Two-photon Rabi model: lowest level of a sector

A doublet (σz = ±1, σ₊ = σ₋† = |↑⟩⟨↓|) couples to an untruncated oscillator a. In units of a's quantum,
H = a†a + 0.25σz + 0.2(a² + a†²)(σ₊ + σ₋).
Enclose the lowest energy E among the states that H connects to |0,↓⟩ (no quanta).

Bounds are rounded outwards (lower ones down, upper ones up). Gaps, misses and percentage errors come from the printed numbers.

a²σ₊ annihilates |0,↓⟩, and a†²σ₊ and a†²σ₋ alternately generate |0,↓⟩, |2,↑⟩, |4,↓⟩, |6,↑⟩, |8,↓⟩, …. In this chain d(n) = ⟨n|H|n⟩ and β(n) = ⟨n−1|H|n⟩², counting sites from 0.
|4j,↓⟩: d(2j) = 4j − 0.25, β(2j) = 0.04(4j)(4j−1).
|4j+2,↑⟩: d(2j+1) = (4j+2) + 0.25 = 4j + 2.25, β(2j+1) = 0.04(4j+2)(4j+1).
Thus d = −0.25, 2.25, 3.75, 6.25, 7.75, 10.25, 11.75, 14.25, … and β = 0, 0.08, 0.48, 1.2, 2.24, 3.6, 5.28, 7.28, ….

For any weight q > 0, a link can lower the energy by at most qψ(n)² + (β/q)ψ(n−1)², by a completed square. So H ≥ diag R, with R(n) = d(n) − q(n) − β(n+1)/q(n+1) and q(0) = 0. The weights q(2j) = 0.8(4j) and q(2j+1) = 0.8(4j+2) give
R(2j) = 4j − 0.25 − 0.8(4j) − 0.05(4j+1) = 0.6j − 0.3,
R(2j+1) = 4j + 2.25 − 0.8(4j+2) − 0.05(4j+3) = 0.6j + 0.5.
So R = −0.3, 0.5, 0.3, 1.1, 0.9, … and E ≥ R(0) = −0.3.

Now keep sites 0 to 3 exact. Beyond site 3, R(n) ≥ R(4) = 0.9 ≥ x = −0.2834, so there the pivots of H − x, eliminated inwards by p(n) = d(n) − x − β(n+1)/p(n+1), are at least q(n). From q(4) = 6.4, rounding down:
p(3): 6.5334 − 2.24/6.4 → 6.1834
p(2): 4.0334 − 1.2/6.1834 → 3.8393
p(1): 2.5334 − 0.48/3.8393 → 2.4083
p(0): 0.0334 − 0.08/2.4083 → 0.0001
All are positive, so E ≥ −0.2834. The state ψ = (50, −6, 1) has Σψ² = 2537 and Σdψ² = −625 + 81 + 3.75 = −540.25, and the links subtract 2(300√0.08 + 6√0.48) ≥ 178.01, so ⟨H⟩ ≤ (−540.25 − 178.01)/2537 ≤ −0.2831.

The coupling lowers the level by S = d(0) − E ≈ 0.0332. Each row is a separate certificate, whose pivots keep more digits than the worked ones.
last site kept | lower (pivots) | upper (chain cut there) | gap/S | time
1 | −0.2836 | −0.2816 | 0.060 | 3 ms
2 | −0.28325 | −0.28313 | 0.0036 | 3 ms
3 | −0.2832200 | −0.2832153 | 1.4e-4 | 3 ms
4 | −0.28321919 | −0.28321896 | 6.9e-6 | 5 ms
5 | −0.2832191415 | −0.2832191317 | 3.0e-7 | 3 ms

The bound −0.3 misses by 51% of S, of which 67% is ⟨R⟩ − R(0) and 33% the dropped squares. Uncertified, ⟨a†a⟩ ≈ 0.0291 and ⟨σz⟩ ≈ −0.973.

Second-order perturbation theory about site 0 gives −0.25 − 0.08/2.5 ≈ −0.282000, which is too high by 3.7% of S. Fourth order adds (0.08/2.5²)(0.08/2.5 − 0.48/4) ≈ −0.001126, and the sum, −0.283126, is too high by 0.28% of S. Without the odd links (rotating-wave approximation) the lowest level is the unpaired |0,↓⟩, at −0.25, which is too high by 100% of S.

With the couplings scaled by λ, new round weights, and the miss and S taken from each row's upper bound:
λ | bound from the least R | E | its miss/S
0.25 | −0.25313 | [−0.25201, −0.25200] | 57%
0.5 | −0.26250 | [−0.25808, −0.25807] | 55%
1.5 | −0.3500 | [−0.3290, −0.3289] | 27%
2 | −0.4500 | [−0.4051, −0.4050] | 29%